Lowest level of a polyomino of 16 squares with free and hard walls

· · · A B · ·
· C D E F G H
· I J K L · ·
M N O · P · ·

In the union of these 16 unit squares, a particle has the energy ∫|∇ψ|² + ∮αψ², so that ∂ψ/∂n + αψ = 0 on the boundary. Here α = ∞ (hard, ψ = 0) along the bottom of GH and the top of GH; and α = 0 (free, or Neumann) on every other wall. Bound the lowest eigenvalue λ, in the continuum. How does λ respond to a change of one wall?

Bounds are rounded outwards (lower ones down, upper ones up). Gaps come from the printed bounds.

Along a straight run of squares, the energy per unit probability is at least the lowest level of an interval with the same length and end coefficients.

direction | runs | length | α at the ends | level ≥
along x | AB | 2 | 0, 0 | 0
along x | CDEFGH | 6 | 0, 0 | 0
along x | IJKL | 4 | 0, 0 | 0
along x | MNO | 3 | 0, 0 | 0
along x | P | 1 | 0, 0 | 0
along y | AEK, CIN, DJO | 3 | 0, 0 | 0
along y | BFLP | 4 | 0, 0 | 0
along y | G, H | 1 | ∞, ∞ | 9.8696
along y | M | 1 | 0, 0 | 0

No square's two runs are cheaper than A's, so slicing gives only λ ≥ 0.

From above, try a piecewise bilinear ψ with these corner values:

 ·  ·  ·  7  6  5  ·  ·
 · 16 15 10  6  0  0  0
 · 17 16 12  7  0  0  0
20 19 17 14  8  7  ·  ·
20 19 18 17  8  8  ·  ·

Summed over A to P, ∫|∇ψ|² = (60 + 136 + 12 + 136 + 136 + 256 + 0 + 0 + 28 + 88 + 196 + 228 + 6 + 16 + 52 + 4)/6 = 677/3 and ∫ψ² = (1920 + 712 + 9222 + 6388 + 2824 + 508 + 0 + 0 + 10726 + 7876 + 3880 + 1194 + 13692 + 11998 + 9826 + 2164)/36 = 41465/18. So λ ≤ 4062/41465 ≤ 0.09797.

Hersch's method gives each shared edge its own number p, and adds p∫ψ² over that edge to the energy on one side and −p∫ψ² on the other, which changes nothing in total. Each square then separates into intervals with these Robin coefficients at their ends (α at walls), and λ is at least the lowest square's level. The table gives each interval's two coefficients and its ground state, with rounded constants and coordinates measured within the square, and adds up the exact levels, each rounded down.

square | x ends: ground state | y ends: ground state | level ≥
A | (0, 0.24): cos(0.471x) | (−0.16, 0): cosh(0.411(1−y)) | 0.2219 − 0.1690 = 0.0529
B | (−0.24, 0): cosh(0.510(1−x)) | (0.36, 0): cos(0.566(1−y)) | −0.2605 + 0.3206 = 0.0601
C | (0, 0.1): cos(0.311x) | (−0.04, 0): cosh(0.201(1−y)) | 0.0967 − 0.0406 = 0.0561
D | (−0.1, 0.24): cos(0.333x + 0.29) | (−0.05, 0): cosh(0.225(1−y)) | 0.1107 − 0.0509 = 0.0598
E | (−0.24, 0.28): sinh(0.164(1−x) + 0.67) | (−0.07, 0.16): cos(0.277y + 0.25) | −0.0269 + 0.0764 = 0.0495
F | (−0.28, 3.13): sin(0.989(1−x) + 0.31) | (−0.49, −0.36): cosh(0.959(1−y) − 0.39) | 0.9778 − 0.9195 = 0.0583
G | (−3.13, 3.12): cosh(3.13(1−x) + 3.2) | (∞, ∞): sin(πy) | −9.7971 + 9.8696 = 0.0725
H | (−3.12, 0): cosh(3.13(1−x)) | (∞, ∞): sin(πy) | −9.8089 + 9.8696 = 0.0607
I | (0, 0.08): cos(0.279x) | (−0.06, 0.04): cosh(0.150(1−y) + 0.27) | 0.0779 − 0.0226 = 0.0553
J | (−0.08, 0.22): cos(0.342x + 0.23) | (−0.11, 0.05): cosh(0.259(1−y) + 0.20) | 0.1169 − 0.0669 = 0.0500
K | (−0.22, 0.27): sinh(0.0962(1−x) + 0.37) | (0, 0.07): cos(0.262y) | −0.0093 + 0.0683 = 0.0590
L | (−0.27, 0): cosh(0.544(1−x)) | (−0.05, 0.49): cos(0.601y + 0.083) | −0.2962 + 0.3612 = 0.0650
M | (0, 0.05): cos(0.222x) | (0, 0): 1 | 0.0491
N | (−0.05, 0.05): exp(−0.05x) | (0, 0.06): cos(0.243y) | −0.0025 + 0.0588 = 0.0563
O | (−0.05, 0): cosh(0.225(1−x)) | (0, 0.11): cos(0.326y) | −0.0509 + 0.1060 = 0.0551
P | (0, 0): 1 | (0, 0.05): cos(0.222y) | 0.0491

Hence λ ≥ 0.0491, set by M and P. Subdividing tightens this. Each row below uses the optimal p on its grid for the lower bound, and Rayleigh–Ritz with piecewise biquadratic functions for the upper one. Graded parts grow as 1:3:5:… from both ends.

parts per side | numbers p | functions | lower | upper | gap/upper | time
1 | 20 | 79 | 0.0548 | 0.0825 | 34% | 10 ms
2 equal | 104 | 287 | 0.0586 | 0.0790 | 26% | 20 ms
4 graded | 464 | 1087 | 0.0660 | 0.0752 | 12% | 60 ms
8 graded | 1952 | 4223 | 0.0696 | 0.0736 | 5.4% | 0.2 s
16 graded | 8000 | 16639 | 0.0713 | 0.0730 | 2.3% | 1.1 s

With a single wall changed, the same two methods give these enclosures of λ, for seven of the 16 walls.

wall | α | lower | upper
top of GH | ∞ → 0 | 0.0595 | 0.0615
bottom of GH | ∞ → 0 | 0.0578 | 0.0595
top of CD | 0 → ∞ | 0.2284 | 0.2314
left of A | 0 → ∞ | 0.1171 | 0.1209
right of LP | 0 → ∞ | 0.0997 | 0.1005
bottom of P | 0 → ∞ | 0.0886 | 0.0903
right of B | 0 → ∞ | 0.0853 | 0.0865